Weighted clusters for the mixed-spin (1, 1/2) Heisenberg model on a partly triangle-decorated rutile net, J = (−1, 0.5, 0.5, 0.6)

Spins 1 (A and B sites) and 1/2 (C sites) sit on the infinite rutile net with an extra site joined to both ends of each bond of one kind. Its 3D cell has ten sites (A1, A2, B1 to B4, C1 to C4), and B2(0,0,−1) is B2 shifted by (0,0,−1) cells. Each cell's 20 bonds form four symmetry classes:
class 1, J₁ = −1: A1–B1, A1–B4, A2–B2, A2–B3 (original bonds, making three-site paths)
class 2, J₂ = 0.5: A1–C2, A1–C3, A2–C1, A2–C4 (making three-site paths)
class 3, J₃ = 0.5: B1–C2, B2–C4, B3–C1, B4–C3 (making dimers)
class 4, J₄ = 0.6: A1–B2, A1–B2(0,0,−1), A1–B3(−1,1,0), A1–B3(−1,1,−1), A2–B1(0,−1,0), A2–B1(0,−1,1), A2–B4(1,0,0), A2–B4(1,0,1) (original bonds, making one-dimensional strands)
H = Σ J Sᵢ·Sⱼ counts each bond once, with ħ = 1. Bound the ground-state energy per site, e.

Bounds are rounded outwards (lower ones down, upper ones up). Gaps and percentages come from the printed numbers.

Let c₁, c₂, c₃, c₄ be the means of ⟨S·S⟩ over each class. Then e = −0.4 c₁ + 0.2 c₂ + 0.2 c₃ + 0.48 c₄. Adding angular momenta shows −c₁ ≥ −1 on a bond, c₂ + c₃ ≥ −3/2 on a two-arm star (C1, A2, B3) and 4c₄ ≥ −5 on a four-arm star (A1, B2, B2(0,0,−1), B3(−1,1,0), B3(−1,1,−1)). Multiplying by 0.4, 0.2 and 0.12 and summing gives e ≥ −1.3000.

Any state bounds e from above. These repeat a unit along the given cell vectors, perhaps with commuting or disjoint gates on top, so that interval arithmetic can evaluate them on the infinite lattice.
optimized unit | repeated by | e ≤
ten unentangled spins | (1,0,0) (0,1,0) (0,0,1) | −1.08 + 10⁻⁶
ten spins with 20 commuting gates exp(−iθSᶻSᶻ), one a bond, in local axes | (1,0,0) (0,1,0) (0,0,1) | −1.1538
two 10-site clusters | (1,0,0) (0,1,0) (0,0,2) | −1.1255
two 10-site clusters joined by three 3-site and two 2-site gates | (1,0,0) (0,1,0) (0,0,2) | −1.1438

For Anderson's cluster bound, spread one cell's total couplings, −4 for c₁, 2 for c₂, 2 for c₃ and 4.8 for c₄, over the matching terms in a cluster, to make an operator W. Averaged over its symmetry copies, ⟨W⟩ = 10e in the ground state, so e ≥ λ/10 for its lowest eigenvalue λ. The weights can be tuned, and other terms added with weights that cancel over equivalent places, since neither changes that average. These are six of 41 clusters tried with tuned weights, each the best trade-off of bound and simplicity in its size range, except V, picked as a weaker contrast:
I, a class-4 bond with three of its ten neighbours: A1, B2, C4, A2, B3(−1,1,0)
II, a class-4 bond with four of its ten neighbours: A1, B2, C4, A2, B3(−1,1,0), B2(0,0,−1)
III, C1 with its two neighbours and five further sites: C1, A2, B3, C4, B1(0,−1,0), B4(1,0,0), B1(0,−1,1), B4(1,0,1)
IV, A1 with its eight neighbours: A1, B1, B4, C2, C3, B2, B2(0,0,−1), B3(−1,1,0), B3(−1,1,−1)
V, a class-4 square with four of its 16 neighbours and two further sites: A1, B2, A1(0,0,1), B3(−1,1,0), C4, C1(−1,1,0), A2, A2(−1,1,0), C1, C4(−1,1,0)
VI, A1 with its eight neighbours and two further sites: A1, B1, C2, B4, C3, B2, B2(0,0,−1), B3(−1,1,0), B3(−1,1,−1), A2(−1,0,0), A2(−1,0,−1)

The table has certified lower bounds on e, with the number of free weights in brackets. The gap is from a row's best bound to the best trial state's energy, relative to that energy's magnitude, 1.1538.
cluster | sites | bonds by class | equal weights | tuned weights | added pair terms | added four-site terms | gap | seconds
I | 5 | 1+1+1+2 | −1.3729 | −1.3637 (1) | −1.3637 (2) | none free | 18% | <0.1
II | 6 | 1+1+1+3 | −1.3148 | −1.3081 (2) | −1.3081 (4) | none free | 13% | <0.1
III | 8 | 1+2+1+4 | −1.2464 | −1.2464 (1) | −1.2410 (2) | −1.2410 (12) | 7.6% | 0.3
IV | 9 | 2+2+2+4 | −1.2406 | none free | none free | none free | 7.5% | 0.1
V | 10 | 2+4+2+4 | −1.3112 | −1.3088 (1) | none free | none free | 13% | 0.9
VI | 11 | 2+2+2+6 | −1.2269 | −1.2140 (4) | −1.2135 (10) | not run | 5.2% | 25
On VI, tuned weights close 18% of the gap from −1.2269 and added pair terms 0.68%. The 9 sites of IV beat the 10 of V by 0.0682.

Number the sites of VI from 1 to 11. Each row's terms share its weight evenly.
for | terms | equal weight | mean in a ground state of that W | tuned weight
c₁ | 1–2 | −2 | 0.979 | 0.2
c₁ | 1–4 | −2 | 0.918 | −4.2
c₂ | 1–3 | 1 | −0.589 | 1.4
c₂ | 1–5 | 1 | −0.609 | 0.6
c₃ | 2–3 | 1 | −0.807 | 0.5
c₃ | 4–5 | 1 | −0.683 | 1.5
c₄ | 1–6, 1–7, 1–8, 1–9 | 3.2 | −1.159 | 3.5
c₄ | 4–10, 4–11 | 1.6 | −1.299 | 1.3
Equal weights let c₄ be −1.299 on 4–10 but −1.159 on the equivalent 1–6. Tuning gives these two terms the weights 0.65 and 0.88, and both means become −1.162 in a mixture of the tuned W's lowest states. For total Sᶻ = 2, 3, 4, 5, 6, W's lowest levels are −12.1406, −12.1406, −12.1406, −12.1165, −11.9419, and no other sector goes below the least of them. With these rounded weights, interval Cholesky factorization proves W ≥ −12.1406, so e ≥ −1.2141. The table's −1.2140 comes from a separate certificate, with the weights tuned to seven decimals.

That optimum still tells apart operators that the lattice makes equivalent. Added terms equalize the set below, the best of up to four tried, using one of the six further free weights.
added terms | mean beforehand | weight
S·S on 2–6, 2–7, 2–8, 2–9 | −1.077 | −0.34
S·S on 4–6, 4–7, 4–8, 4–9 | −1.041 | 0.34
The eight earlier weights are now −0.39, −3.61, 1.26, 0.74, 0.32, 1.68, 3.42, 1.38. With this rounding, W ≥ −12.1353, so e ≥ −1.2136, a gain of 0.0005. The table's −1.2135 comes from a separate certificate, with all ten free weights tuned to seven decimals.

The best lower bound is the table's entry for VI with added pair terms, whose certificate isn't printed. So −1.2135 ≤ e ≤ −1.1538, which is 0.0738 to 0.1335 below the unentangled state's −1.08. Quantum Monte Carlo on 960 sites at temperature 1/20 gives an uncertified −1.1665 ± 0.0002, 79% of the way from the lower bound to the upper.
uncertified mean | optimum of cluster VI | best trial state | difference × coefficient in e
c₁ | 0.9643 | 0.9466 | 0.0071
c₂ | −0.5962 | −0.5764 | 0.0040
c₃ | −0.7539 | −0.6680 | 0.0172
c₄ | −1.1620 | −1.0965 | 0.0314
The last column adds up to 0.0597, which is cluster VI's gap.

Reusing cluster IV, without added terms, at other values of J₃ gives these bounds, beside its uncertified means:
J₃ | e ≥ | c₁ | c₂ | c₃ | c₄
−0.1 | −1.0742 | 1.00 | −0.57 | −0.51 | −1.21
0.1 | −1.1215 | 1.00 | −0.59 | −0.66 | −1.21
0.3 | −1.1780 | 0.99 | −0.58 | −0.75 | −1.20
0.7 | −1.3072 | 0.96 | −0.54 | −0.85 | −1.20
0.9 | −1.3764 | 0.94 | −0.52 | −0.88 | −1.21
1.3 | −1.5202 | 0.92 | −0.48 | −0.91 | −1.21
Used as a trial state at another J₃, the original ground state has energy e + (0.4 c₃)(J₃ − 0.5), which can't be below that row's bound. Since e ≤ −1.1538, J₃ = −0.1 gives c₃ ≤ (−1.0742 + 1.1538)/(−0.24) ≤ −0.331.